A bulk donor with Weyl spin–orbit coupling, in a Zeeman field

In effective atomic units, H = ½p² + 0.2σ·p − 0.2σ_z − 1/r, with Pauli matrices σ. Enclose E, the second level with J_z = L_z + σ_z/2 = 1/2, in the 3D continuum.

Bounds are rounded outwards (lower ones down, upper ones up). Gaps and percentages come from the printed numbers.

Without the attraction, H₀ has the lowest band ½p² − √((0.2p_x)² + (0.2p_y)² + (0.2p_z − 0.2)²). At its minimum the spin lies along the field, and the energy is E₀ = −0.2²/2 − 0.2 = −0.22.

Giving 0.355p² to the attraction puts its second level in this sector, n = 2, at −0.125/0.71. Then the band of H₀ − 0.355p² starts at −0.2²/0.58 − 0.2 = −39/145. Together, E ≥ −0.4451.

To prove E ≥ ε, show that H − ε has at most one negative eigenvalue. For a share t of the kinetic energy, write H − ε = [t(p² + λ²)/2 − 1/r] + W. The bracket is diagonal in the Sturmians, which are Coulomb functions with the common exponent λ and ⟨1/r⟩ = 1, here times i^ℓ. Its entries are tλn − 1, with n = radial nodes + ℓ + 1, so only the first few are negative. If W ≥ 0, then W ≥ WP(PWP)⁻¹PW for any projector P (Aronszajn), and with P on a few Sturmians that leaves a finite matrix.

Now P takes all Sturmians with n ≤ N. The upper bound is Rayleigh–Ritz's in the same shells, with its own λ, and both are checked in interval arithmetic.
N | functions | λ | t | lower | upper | gap/binding | seconds, given λ
2 | 4 | 0.6 | 0.69 | −0.392 | −0.325 | 0.50 | 0.009
3 | 9 | 0.6 | 0.6 | −0.3602 | −0.3510 | 0.068 | 0.009
5 | 25 | 0.6 | 0.589 | −0.354820 | −0.354777 | 3.2e-4 | 0.01
7 | 49 | 0.6 | 0.58 | −0.354802491 | −0.354802320 | 1.3e-6 | 0.01
10 | 100 | 0.6 | 0.58 | −0.354802412598 | −0.354802412543 | 4.1e-10 | 0.02
The binding energy obeys 0.134802412543 ≤ E₀ − E ≤ 0.134802412598, and relative gaps use its lower end. The earlier lower bound falls short of the best upper one by 67% (shared kinetic energy).

Keeping only the lowest angular momenta, at N = 5 and the same λ, with t searched afresh:
max ℓ | its weight in ψ at N = 10 (uncertified) | lower | upper
0 | 0.3134 | −0.48 | −0.324
1 | 0.5448 | −0.378 | −0.3519
2 | 0.1306 | −0.3573 | −0.35387
3 | 0.0107 | −0.35491 | −0.35469

The best Ritz function's moments (uncertified) are ⟨1/r⟩ ≈ 0.264, ⟨r⟩ ≈ 5.44, ⟨σ·p⟩ ≈ −0.298 and ⟨σ_z⟩ ≈ 0.965.

Other levels, bounded the same way:
sector | level | lower | upper | level − E ≥ | ≤
J_z = −1/2 | 1 | −0.43030 | −0.43029 | −0.07550 | −0.07548
J_z = 3/2 | 1 | −0.35928 | −0.35927 | −0.00448 | −0.00446
J_z = −3/2 | 1 | −0.28657 | −0.28656 | 0.06823 | 0.06825
J_z = 1/2 | 1 | −0.74192 | −0.74191 | −0.38712 | −0.38710

Varying a factor on the coupling:
factor | E₀ | binding at least | at most
0.3 | −0.2018 | 0.12587 | 0.12588
0.7 | −0.2098 | 0.12978 | 0.12981
1 | −0.22 | 0.13480 | 0.13481
1.4 | −0.2392 | 0.14414 | 0.14415